Ising complete graph of five spins with a uniform cavity mode

With Pauli matrices X, Y, Z, and no cut-off on the quanta, whose energy is the unit,
H = h + a†a + gV(a + a†), g = 0.5,
h = X₁ + X₂ + X₃ + X₄ + X₅ + 0.25(Z₁Z₂ + Z₁Z₃ + Z₁Z₄ + Z₁Z₅ + Z₂Z₃ + Z₂Z₄ + Z₂Z₅ + Z₃Z₄ + Z₃Z₅ + Z₄Z₅),
V = Z₁ + Z₂ + Z₃ + Z₄ + Z₅.
Enclose the lowest energy E.

Bounds are rounded outwards (lower ones down, upper ones up). Gaps come from the printed numbers.

h has the lowest level −5.114. With |A|² = A†A, dropping |a + gV|² leaves h − 0.25V² ≥ −6.492, where
V² = 5 + 2(Z₁Z₂ + Z₁Z₃ + Z₁Z₄ + Z₁Z₅ + Z₂Z₃ + Z₂Z₄ + Z₂Z₅ + Z₃Z₄ + Z₃Z₅ + Z₄Z₅).
The bound ignores the commutators
C = [h, V] = −2i(Y₁ + Y₂ + Y₃ + Y₄ + Y₅),
D = [V, C] = −4(X₁ + X₂ + X₃ + X₄ + X₅),
C†C = 20 + 8(Y₁Y₂ + Y₁Y₃ + Y₁Y₄ + Y₁Y₅ + Y₂Y₃ + Y₂Y₄ + Y₂Y₅ + Y₃Y₄ + Y₃Y₅ + Y₄Y₅).

Eigenstates have ⟨[H, Va]⟩ = ⟨(C − V)a − gV²⟩ = 0. Adding cg times this and its adjoint turns the square into |a + g(1 − c)V − gcC|², and leaves h − g²[(1 + c²)V² − c(1 − c)D + c²C†C]. Its lowest level, a lower bound on E for any c, is at least −6.017 at c = 0.15, −5.958 at 0.2, −5.954 at 0.25, −6.187 at 0.3 and −7.132 at 0.4 (near the best of eleven values tried, 10 ms in all). For c = 0.25 the operator is
h − 0.265625V² + 0.046875D − 0.015625C†C = −1.640625 + 0.8125(X₁ + X₂ + X₃ + X₄ + X₅) − 0.125(Y₁Y₂ + Y₁Y₃ + Y₁Y₄ + Y₁Y₅ + Y₂Y₃ + Y₂Y₄ + Y₂Y₅ + Y₃Y₄ + Y₃Y₅ + Y₄Y₅) − 0.28125(Z₁Z₂ + Z₁Z₃ + Z₁Z₄ + Z₁Z₅ + Z₂Z₃ + Z₂Z₄ + Z₂Z₅ + Z₃Z₄ + Z₃Z₅ + Z₄Z₅).

The adiabatic bound works with the coordinate q = (a + a†)/2 instead. The zero-point energy of an oscillator of frequency κ gives a†a ≥ (1 − κ²)q² − (1 − κ)/2, and what is left can be minimized at each q. The lowest level of h + qV is concave in q, so it lies above its chords, and its slope is at most 5 in size. At q = 0, ±0.4, …, ±3.2 it is at least −5.114, −5.304, −5.866, −6.773, −7.979, −9.423, −11.036, −12.763, −14.566. With κ = 0.1 the worst piece is −2.203 − 3.61q + 0.99q² − 0.45, at q ≈ 1.823, so E ≥ −5.944. A finer and wider grid gives −5.920 at κ = 0.05, and a coherent state at q = 1.8 gives E ≤ −5.435.

Ritz gives −5.338 with 1 quantum, −5.429 with 2, −5.536 with 4, −5.634 with 8 and −5.653751 with 16. From below, E ≥ x if every 32×32 pivot Fₙ = h + n − x − (n + 1)g²VFₙ₊₁⁻¹V is positive, where a completed square shows Fₙ ≥ n/2 for large n. With that and Ritz at 35 quanta, E is in [−5.6537662, −5.6537661] (90 ms). Relative to the shift from h's level (≈ 0.540) the gaps are 155% (square), 56% (commutator) and 49% (adiabatic).

uncertified means | h | V² | D | C†C
lowest level at c = 0 | −4.05 | 9.78 | 18.58 | 9.19
at c = 0.25 | −3.16 | 12.99 | 16.64 | 7.76
Ritz state, with ⟨a†a⟩ ≈ 2.0 | −3.19 | 11.21 | 15.86 | 23.98

As g varies, with the lower bounds on the left:
g | square | commutator (c) | adiabatic (κ) | E | coherent state
0.125 | −5.169 | −5.139 (0.2) | −5.134 (0.96) | [−5.128, −5.127] | −5.113
0.25 | −5.346 | −5.220 (0.2) | −5.205 (0.82) | [−5.175, −5.174] | −5.113
0.375 | −5.706 | −5.394 (0.2) | −5.340 (0.55) | [−5.276, −5.275] | −5.113
0.5 | −6.492 | −5.954 (0.25) | −5.920 (0.05) | [−5.654, −5.653] | −5.435
0.75 | −12.302 | −12.205 (0.05) | −12.604 (0) | [−12.117, −12.116] | −12.095
1 | −22.860 | −22.820 (0.03) | −23.278 (0) | [−22.782, −22.781] | −22.776